A trapped atom with Weyl spin–orbit coupling

A spin-½ particle in three continuum dimensions has H = ½p² + ½r² + 2σ·p + ½σ·L, with Pauli matrices σ and ħ = m = 1. Enclose E, the third level of total angular momentum J = 1/2.

Bounds, including intermediate ones, are rounded outwards (lower ones down, upper ones up). Relative gaps come from the printed numbers.

The oscillator states (n, ℓ) in this sector have ℓ = 0 or 1, and energy 2n + ℓ + 3/2. On them σ·L = 0 and −2. The term in σ·p joins (n, 0) to (n, 1), with the squared element 4(n + 3/2), and (n, 1) to (n + 1, 0), with 4(n + 1). The sector is a chain with energies aᵢ and bonds bᵢ from i to i + 1:
i | n, ℓ | aᵢ | bᵢ²
0 | 0, 0 | 1.5 | 6
1 | 0, 1 | 1.5 | 4
2 | 1, 0 | 3.5 | 10
3 | 1, 1 | 3.5 | 8
4 | 2, 0 | 5.5 | 14
5 | 2, 1 | 5.5 | 12
6 | 3, 0 | 7.5 | 18
7 | 3, 1 | 7.5 | 16
8 | 4, 0 | 9.5 | 22
9 | 4, 1 | 9.5 | 20
10 | 5, 0 | 11.5 | 26
11 | 5, 1 | 11.5 | 24
12 | 6, 0 | 13.5 | 30
13 | 6, 1 | 13.5 | 28

Cutting the chain gives upper bounds. For lower bounds, Cauchy–Schwarz trades each bond b of the tail for shifts −w and −b²/w of its two sites. If the tail then stays above ε, there are at most as many levels below ε as negative pivots dᵢ = aᵢ − ε − bᵢ²/dᵢ₊₁.

Keep 6 sites, with w alternating between 3.4 and 4.2 from b₅ on. Site 6 becomes 7.5 − 4.2 − 12/3.4 ≥ −0.3, and site 7 becomes 7.5 − 3.4 − 18/4.2 ≥ −0.2. Every two sites these rise by 0.82 and 1.0. At ε = −0.3:
  d₅ = 5.8 − 3.4 ≈ 2.40
  d₄ = 5.8 − 14/2.40 ≈ −0.0333
  d₃ = 3.8 + 8/0.0333 ≈ 244
  d₂ = 3.8 − 10/244 ≈ 3.76
  d₁ = 1.8 − 4/3.76 ≈ 0.736
  d₀ = 1.8 − 6/0.736 ≈ −6.4
With two negative pivots, E ≥ −0.3. The plain cut at ε = 2.2 has
  d₅ = 3.3
  d₄ = 3.3 − 14/3.30 ≈ −0.9424
  d₃ = 1.3 + 8/0.9424 ≈ 9.789
  d₂ = 1.3 − 10/9.789 ≈ 0.278
  d₁ = −0.7 − 4/0.278 ≈ −15.1
  d₀ = −0.7 + 6/15.1 ≈ −0.30
With three negative pivots, E ≤ 2.2.

Keep 12 sites, with w alternating between 2.5 and 2.9 from b₁₁ on. Site 12 becomes 13.5 − 2.9 − 24/2.5 ≥ 1.000, and site 13 becomes 13.5 − 2.5 − 30/2.9 ≥ 0.655. Every two sites these rise by 0.40 and 0.62. At ε = 0.600:
  d₁₁ = 10.9 − 2.5 ≈ 8.40
  d₁₀ = 10.9 − 26/8.40 ≈ 7.804762
  d₉ = 8.9 − 20/7.804762 ≈ 6.3374619
  d₈ = 8.9 − 22/6.3374619 ≈ 5.4285787
  d₇ = 6.9 − 16/5.4285787 ≈ 3.9526355
  d₆ = 6.9 − 18/3.9526355 ≈ 2.346076
  d₅ = 4.9 − 12/2.346076 ≈ −0.21492
  d₄ = 4.9 + 14/0.21492 ≈ 70.04
  d₃ = 2.9 − 8/70.04 ≈ 2.7858
  d₂ = 2.9 − 10/2.7858 ≈ −0.690
  d₁ = 0.9 + 4/0.690 ≈ 6.70
  d₀ = 0.9 − 6/6.70 ≈ 0.0045
With two negative pivots, E ≥ 0.600. The plain cut at ε = 0.612 has
  d₁₁ = 10.888
  d₁₀ = 10.888 − 26/10.888 ≈ 8.50005
  d₉ = 8.888 − 20/8.50005 ≈ 6.5350727
  d₈ = 8.888 − 22/6.5350727 ≈ 5.5215493
  d₇ = 6.888 − 16/5.5215493 ≈ 3.9902626
  d₆ = 6.888 − 18/3.9902626 ≈ 2.3770187
  d₅ = 4.888 − 12/2.3770187 ≈ −0.160341
  d₄ = 4.888 + 14/0.160341 ≈ 92.202
  d₃ = 2.888 − 8/92.202 ≈ 2.801234
  d₂ = 2.888 − 10/2.801234 ≈ −0.681855
  d₁ = 0.888 + 4/0.681855 ≈ 6.75435
  d₀ = 0.888 − 6/6.75435 ≈ −0.00032
With three negative pivots, E ≤ 0.612.

In exact arithmetic, with gaps relative to the oscillator energy 1:
sites | first w | lower | upper | relative gap | seconds
3 | 3.6 | −1.6 | 5.4 | 7.0 | 0.04
4 | 2.8 | −1.1 | 3.9 | 5.0 | 0.03
5 | 4.3 | −0.9 | 3.4 | 4.3 | 0.04
6 | 3.4 | −0.3 | 2.2 | 2.5 | 0.03
8 | 3.2 | 0.54 | 1.04 | 0.50 | 0.04
10 | 2.6 | 0.598 | 0.691 | 0.093 | 0.04
12 | 2.5 | 0.600 | 0.612 | 0.012 | 0.04
15 | 2.7 | 0.60124 | 0.60141 | 1.7e-4 | 0.04
18 | 2.3 | 0.60124459 | 0.60124548 | 8.9e-7 | 0.04
22 | 2.2 | 0.60124464325 | 0.60124464353 | 2.8e-10 | 0.04

The eigenstate's weights on sites 0 to 11 are about 0.1048, 0.0141, 0.1177, 0.1518, 2.5e-4, 0.0751, 0.1636, 0.1883, 0.1020, 0.0557, 0.0181 and 0.0065, with the rest further along (uncertified).

The lowest level at four values of J:
J | without σ·p | lower | upper
1/2 | 1.5 | −1.83193 | −1.83192
3/2 | 2 | −1.51680 | −1.51679
5/2 | 2.5 | −1.13593 | −1.13592
7/2 | 3 | −0.71862 | −0.71861
Of these, J = 1/2 is the lowest.